Quantum free energy of three quartic wells in a row at T = 1/2

With ħ and Boltzmann's constant 1, H = (p_x² + p_y² + p_z²)/2 + V on the whole of space, and V = −(1/2)x² − xy − (1/2)y² − yz − (1/2)z² + x⁴ + y⁴ + z⁴. Bound F = −T ln Z, where Z = tr e^(−H/T).

Bounds are rounded outwards (lower ones down, upper ones up), and the gaps between them come from the printed numbers, unless stated otherwise.

Take a Gaussian state centred at 0 with covariances [1/3, 1/15, 1/30; 1/15, 1/3, 1/15; 1/30, 1/15, 1/3] in position and [17/19, −2/19, −1/19; −2/19, 18/19, −2/19; −1/19, −2/19, 17/19] in momentum. By Wick, ⟨x⁴⟩ = 1/3, ⟨y⁴⟩ = 1/3, ⟨z⁴⟩ = 1/3, ⟨x²⟩ = 1/3, ⟨xy⟩ = 1/15, ⟨y²⟩ = 1/3, ⟨yz⟩ = 1/15 and ⟨z²⟩ = 1/3, so ⟨H⟩ = 26/19 + 1/3 + 1/3 + 1/3 − 1/6 − 1/15 − 1/6 − 1/15 − 1/6 = 989/570. The covariances' product has eigenvalues (n + ½)² = (85 − √85)/285, 27/95, (85 + √85)/285, and those Bose occupations give the entropy S = Σ[(n + 1)ln(n + 1) − n ln n] ≈ 0.4993. Any state has ⟨H⟩ − TS ≥ F (Gibbs–Bogoliubov), so F ≤ 1.4855.

Oscillator states |n,m,l⟩ of frequencies 5/3, 5/3 and 5/3 have ⟨H⟩ = (27/50)n² + (27/50)m² + (27/50)l² + (161/150)n + (161/150)m + (161/150)l + 161/100, whose lowest values are 1.610, 3.223, 3.223, 3.223, 4.837, 4.837, 4.837. By Peierls's inequality their Boltzmann factors sum to at most Z, so all those with n, m, l ≤ 9 together give F ≤ 1.5514.

From below, V = (5/6)x² − xy + (19/18)y² − yz + (5/6)z² − 121/81 + P with P = (x² − 2/3)² + (y² − 7/9)² + (z² − 2/3)² ≥ 0. Dropping P lowers every level, and leaves a harmonic well with floor −121/81, Hessian [5/3, −1, 0; −1, 19/9, −1; 0, −1, 5/3] and ω² = (17 − √166)/9, 5/3, (17 + √166)/9. The floor plus Σ T ln(2 sinh(ω/2T)), about −1.49383 + 0.18853 + 0.60618 + 0.89786, gives F ≥ 0.1987.

Another split, picked for its gap in a larger basis, is V = (7/2)x² − xy + (7/2)y² − yz + (7/2)z² − 12 + P with P = (x² − 2)² + (y² − 2)² + (z² − 2)². Now keep P, and let Π project on the harmonic well's states of few quanta. The levels of ΠHΠ bound F from above. Replacing P by the smaller PΠ(ΠPΠ)⁻¹ΠP (Bazley–Fox) bounds it from below, and changes only finitely many harmonic levels, so the rest sum exactly. Gaps are relative to the estimated mean energy above V's minimum, Δ ≈ 2.75.
quanta | states | F ≥ | F ≤ | gap/Δ | time
1 | 4 | −3.831 | 1.916 | 209% | 0.01 s
2 | 10 | −1.631 | 1.486 | 113% | 0.01 s
3 | 20 | 0.430 | 1.429 | 36% | 0.02 s
4 | 35 | 1.305 | 1.388 | 3.0% | 0.03 s
6 | 84 | 1.3690 | 1.3736 | 0.17% | 0.1 s
8 | 165 | 1.37099 | 1.37151 | 0.019% | 0.4 s
11 | 364 | 1.371189 | 1.371218 | 0.0011% | 1 s
14 | 680 | 1.3711987 | 1.3712001 | 5.1×10⁻⁵% | 5 s
With 84 states the first levels lie in [1.467, 1.469], [2.47, 2.50], [3.00, 3.02], [3.41, 3.43], [3.79, 3.83], [4.31, 4.34], [4.67, 4.70]. With the first split, 84 states would leave an unrounded gap of 3.6% of Δ. That split's harmonic bound beats the first row's lower bound.

These are the bounds on F over a range of temperatures, with each simple method's parameters chosen anew.
T | harmonic: F ≥ | 680 states | Gaussian: F ≤ | Peierls: F ≤
1 | −0.730 | [0.749, 0.750] | 0.960 | 1.010
1/2 | 0.198 | [1.371, 1.372] | 1.486 | 1.552
1/4 | 0.413 | [1.463, 1.464] | 1.552 | 1.609
1/8 | 0.454 | [1.468, 1.469] | 1.551 | 1.610